Can H₁₀⁹⁺ as a piece of the honeycomb lattice hold together at any size?

Nuclei 1–10, each of charge 1, are fixed in the xy plane at (0,1), (0,3), (1,0), (1,2), (1,4), (3,0), (3,2), (3,4), (4,1) and (4,3), with x in units of 0.5a and y in units of 0.5a√3. An electron in ℝ³, at distances r₁, …, r₁₀ from them, has H = −½Δ − 1/r₁ − … − 1/r₁₀ in atomic units. Does its ground energy E(a), plus the nuclear repulsion, ever fall below hydrogen's −0.5? If the charges are multiplied by t, below which t* does some size fall under the scaled atom's −0.5t²?

Bounds are rounded outwards (lower ones down, upper ones up), with coefficients of −1/a² rounded up and sizes after "up to" rounded down. The gap comes from the printed bounds.

The point group D₂h makes the sites within {1,2,9,10}, {3,5,6,8} and {4,7} equivalent. The repulsion is u/a with u = 11/1 + 14/1.73 + 6/2 + 6/2.65 + 4/3 + 2/3.46 + 2/3.61, which with exact distances is between 26.8 and 26.9. So H₁₀⁹⁺ can be bound only where B = a(−0.5 − E) exceeds u.

Large a. For any vector field F, ‖∇ψ + Fψ‖² ≥ 0 shows that E is above the least value of W = potential + ½div F − ½F². Take F radial, of size Z(1 − r²/(0.5a)²), within 0.5a of each nucleus Z, and zero elsewhere. There the other charges Z′, at distances xa, attract by at most Φ/a + Gr/a², with Φ = Σ Z′/x and G = Σ Z′/(x(x − 0.5)). So W ≥ −Z²/2 − Φ/a − Gr/a² + (Z²r²/2 − 2Zr)/(0.5a)². Minimizing over r leaves −Z²/2 − Φ/a − (2 + 0.25G/Z)²/(0.5a²). Outside, W is harmonic, and it jumps up on leaving a sphere, so it is no lower. With exact distances and Φ and G rounded up, E is above the least of these:
site 1: Φ = 2/1 + 3/1.73 + 1/2 + 2/2.65 + 1/3 ≈ 5.33 and G = 2/(1×0.5) + 3/(1.73×1.23) + 1/(2×1.5) + 2/(2.65×2.15) + 1/(3×2.5) ≈ 6.23, giving −0.5 − 5.33/a − 25.4/a²;
site 3: Φ = 2/1 + 2/1.73 + 1/2 + 1/2.65 + 1/3 + 1/3.46 + 1/3.61 ≈ 4.94 and G = 2/(1×0.5) + 2/(1.73×1.23) + 1/(2×1.5) + 1/(2.65×2.15) + 1/(3×2.5) + 1/(3.46×2.96) + 1/(3.61×3.11) ≈ 5.77, giving −0.5 − 4.94/a − 23.8/a²;
site 4: Φ = 3/1 + 4/1.73 + 2/2 ≈ 6.31 and G = 3/(1×0.5) + 4/(1.73×1.23) + 2/(2×1.5) ≈ 8.55, giving −0.5 − 6.31/a − 34.3/a².

Small a. E rises with a (Lieb–Simon) from the united atom's −50, so B ≤ u up to a = 26.8/49.5 ≥ 0.54. Birman–Schwinger floors carry that on. They keep one shell of Sturmians a site, and overstate the attraction by giving all later shells the next one's strength, 1/2:
E(0.54) ≥ −16.7 covers a ≤ 26.8/16.2, so up to 1.6.
E(1.6) ≥ −15.2 covers a ≤ 26.8/14.7, so up to 1.8.
From 1.8 on, the large-a formula gives B ≤ 25.4 ≤ 26.8. So no size of this H₁₀⁹⁺ is bound. It takes 2 steps with one shell (20 ms) and one step with 2 shells (20 ms).

Charges times t, at size a/t, have t² times the energy and t³ times the repulsion, so t* = sup B/u. (Below it the cluster beats one atom and bare nuclei, though it may still break up in other ways.) The floors below use 12 shells, or where starred Neumann bracketing with a sphere around each nucleus. Between rows E rises, and a²E lies above its chord, being a minimum of functions linear in a. That gives a ceiling on B throughout the stretch from the row before. The last column, from Gaussians, is uncertified.
a | E ≥ | B ≤ | B ≤, throughout | B ≈
0.5 | −11.57 | 5.54 | 5.79 | 5.53
1 | −6.717 | 6.22 | 6.22 | 6.21
1.5 | −4.806 | 6.46 | 6.46 | 6.45
2 | −3.778 | 6.56 | 6.56 | 6.54
2.5 | −3.136 | 6.59 | 6.60 | 6.57
3 | −2.698 | 6.60 | 6.61 | 6.56
4 | −2.151 | 6.61 | 6.64 | 6.50
5 | −1.841 | 6.71 | 6.71 | 6.43
6 | −1.663 | 6.98 | 6.98 | 6.38
8 | −1.512 | 8.10 | 8.10 | 6.33
10 | −1.436* | 9.36 | 9.36 | 6.31
12 | −1.244* | 8.93 | 9.36 | 6.31
Beyond 12, the large-a formula gives B ≤ 9.17. At a = 2.5 a Sturmian trial function has E ≤ −3.113, so B reaches 6.53. The ceiling 9.36 comes from 10 ≤ a ≤ 12, where B is really about 6.31, so most of the slack there is in the floors. So 6.53/26.9 ≤ t* ≤ 9.36/26.8, or t* is in [0.242, 0.350], a gap of 45% of the lower end.